Sharing out the kinetic energy in H₅⁴⁺ as an uneven chain

Nuclei 1–5, each of charge 1, are fixed on the z axis at 0, 0.6, 1.8, 2.4 and 3.3. An electron in ℝ³, at distances r₁, …, r₅ from them, has H = −½Δ − 1/r₁ − … − 1/r₅ in atomic units. How well do fragments of fewer than 5 nuclei bound its ground energy E from below?

Bounds are rounded outwards (lower ones down, upper ones up). Gaps, and the percentages of them closed, come from the printed bounds.

The point group is C∞v, and no two sites are equivalent. The distances are
site | to 1 | to 2 | to 3 | to 4 | to 5
1 | 0 | 0.6 | 1.8 | 2.4 | 3.3
2 | 0.6 | 0 | 1.2 | 1.8 | 2.7
3 | 1.8 | 1.2 | 0 | 0.6 | 1.5
4 | 2.4 | 1.8 | 0.6 | 0 | 0.9
5 | 3.3 | 2.7 | 1.5 | 0.9 | 0

If H is an average of Hamiltonians with charges on fewer sites, E is at least the average of their ground energies, since H's ground state is a trial state for each of these fragments. Single atoms do best with charge 5 each and the weights 1/5, 1/5, 1/5, 1/5 and 1/5, which gives E ≥ −12.5. For more sites, a search with linear programs picks weights, and charges in steps of 0.5. Beyond pairs it skips some sets of sites, favouring the most spread out. Pairs are certified in spheroidal coordinates, larger fragments by Birman–Schwinger.

With nearest-neighbour pairs:
−½Δ − 2.5/r₁ − 2.5/r₂ (sites 0.6 apart) ≥ −7.807, weight 2/7
−½Δ − 3/r₁ − 3/r₂ ≥ −10.403, weight 2/21
−½Δ − 3/r₃ ≥ −4.5, weight 1/21
−½Δ − 3/r₃ − 0.5/r₄ (sites 0.6 apart) ≥ −5.293, weight 2/7
−½Δ − 3/r₄ − 3.5/r₅ (sites 0.9 apart) ≥ −9.901, weight 2/7
The charges add up: (2/7)(2.5) + (2/21)(3) = 1 on {1}; (2/7)(2.5) + (2/21)(3) = 1 on {2}; (1/21)(3) + (2/7)(3) = 1 on {3}; (2/7)(0.5) + (2/7)(3) = 1 on {4}; (2/7)(3.5) = 1 on {5}. So E ≥ −(2/7)(7.807) − (2/21)(10.403) − (1/21)(4.5) − (2/7)(5.293) − (2/7)(9.901) ≥ −7.777.

With all pairs:
−½Δ − 2.5/r₁ − 2.5/r₃ (sites 1.8 apart) ≥ −4.727, weight 1/5
−½Δ − 2.5/r₁ − 2.5/r₄ (sites 2.4 apart) ≥ −4.242, weight 1/5
−½Δ − 2.5/r₂ − 2.5/r₄ (sites 1.8 apart) ≥ −4.727, weight 1/5
−½Δ − 2.5/r₂ − 2.5/r₅ (sites 2.7 apart) ≥ −4.094, weight 1/5
−½Δ − 2.5/r₃ − 2.5/r₅ (sites 1.5 apart) ≥ −5.124, weight 1/5
The charges add up: (1/5)(2.5) + (1/5)(2.5) = 1 on {1}; (1/5)(2.5) + (1/5)(2.5) = 1 on {2}; (1/5)(2.5) + (1/5)(2.5) = 1 on {3}; (1/5)(2.5) + (1/5)(2.5) = 1 on {4}; (1/5)(2.5) + (1/5)(2.5) = 1 on {5}. So E ≥ −(1/5)(4.727) − (1/5)(4.242) − (1/5)(4.727) − (1/5)(4.094) − (1/5)(5.124) ≥ −4.583.

With triples:
−½Δ − 2/r₁ − 1/r₃ − 1.5/r₄ (sites 1.8, 2.4, 0.6 apart) ≥ −3.514, weight 3/10
−½Δ − 2/r₁ − 2/r₃ − 2/r₅ (sites 1.8, 3.3, 1.5 apart) ≥ −4.570, weight 1/5
−½Δ − 2/r₂ − 1.5/r₃ − 2/r₅ (sites 1.2, 2.7, 1.5 apart) ≥ −4.364, weight 1/5
−½Δ − 2/r₂ − 1.5/r₄ − 1/r₅ (sites 1.8, 2.7, 0.9 apart) ≥ −3.413, weight 1/10
−½Δ − 2/r₂ − 2/r₄ − 0.5/r₅ ≥ −3.726, weight 1/5
The charges add up: (3/10)(2) + (1/5)(2) = 1 on {1}; (1/5)(2) + (1/10)(2) + (1/5)(2) = 1 on {2}; (3/10)(1) + (1/5)(2) + (1/5)(1.5) = 1 on {3}; (3/10)(1.5) + (1/10)(1.5) + (1/5)(2) = 1 on {4}; (1/5)(2) + (1/5)(2) + (1/10)(1) + (1/5)(0.5) = 1 on {5}. So E ≥ −(3/10)(3.514) − (1/5)(4.570) − (1/5)(4.364) − (1/10)(3.413) − (1/5)(3.726) ≥ −3.928.

With quadruples:
−½Δ − 2/r₁ − 1/r₃ − 1/r₄ − 1/r₅ (sites 1.8, 2.4, 3.3, 0.6, 1.5, 0.9 apart) ≥ −3.550, weight 1/2
−½Δ − 2/r₂ − 1/r₃ − 1/r₄ − 1/r₅ (sites 1.2, 1.8, 2.7, 0.6, 1.5, 0.9 apart) ≥ −4.094, weight 1/2
The charges add up: (1/2)(2) = 1 on {1}; (1/2)(2) = 1 on {2}; (1/2)(1) + (1/2)(1) = 1 on {3}; (1/2)(1) + (1/2)(1) = 1 on {4}; (1/2)(1) + (1/2)(1) = 1 on {5}. So E ≥ −(1/2)(3.550) − (1/2)(4.094) ≥ −3.822.

All 5 nuclei together, with 20 Sturmian shells each, give −3.7315 ≤ E ≤ −3.7301 in 1.6 s. Gaps are measured from −3.7301.
fragments | site sets tried | lower | gap/(−E) | previous gap closed | added time
atoms | 5 | −12.5 | 235% | – | –
nearest-neighbour pairs | 3 | −7.777 | 108% | 54% | 0.2 s
all pairs | 10 | −4.583 | 23% | 79% | 0.3 s
triples | 7 | −3.928 | 5.3% | 77% | 9.3 s
quadruples | 4 | −3.822 | 2.5% | 54% | 13 s

By weight, the chosen pairs are 2.04 apart, against 1.68 over all 10 pairs. Searching again without one pair takes −4.583 to −4.960 for {3,5}, −4.680 for {1,3}, −4.680 for {2,4}, −4.641 for {1,4} and −4.641 for {2,5}. The pair bound lets each fragment choose its own state, with these uncertified moments:
state | ⟨−½Δ⟩ | ⟨1/r⟩ at 1 | ⟨1/r⟩ at 2 | ⟨1/r⟩ at 3 | ⟨1/r⟩ at 4 | ⟨1/r⟩ at 5
{1,3}, charges 2.5, 2.5 | 2.73 | 1.49 | – | 1.49 | – | –
{1,4}, charges 2.5, 2.5 | 2.87 | 1.42 | – | – | 1.42 | –
{2,4}, charges 2.5, 2.5 | 2.73 | – | 1.49 | – | 1.49 | –
{2,5}, charges 2.5, 2.5 | 2.95 | – | 1.41 | – | – | 1.41
{3,5}, charges 2.5, 2.5 | 2.76 | – | – | 1.58 | – | 1.58
all 5 | 1.4 | 0.641 | 0.896 | 1.46 | 1.36 | 0.764
On average they pay 2.81 of kinetic energy for 7.39 of attraction, where the real state pays 1.4 for 5.1.

The nuclei repel by at least 8.145, so the −7.777 from nearest-neighbour pairs, unlike the atoms' bound, puts this geometry above −0.5, the energy of hydrogen and 4 distant bare nuclei.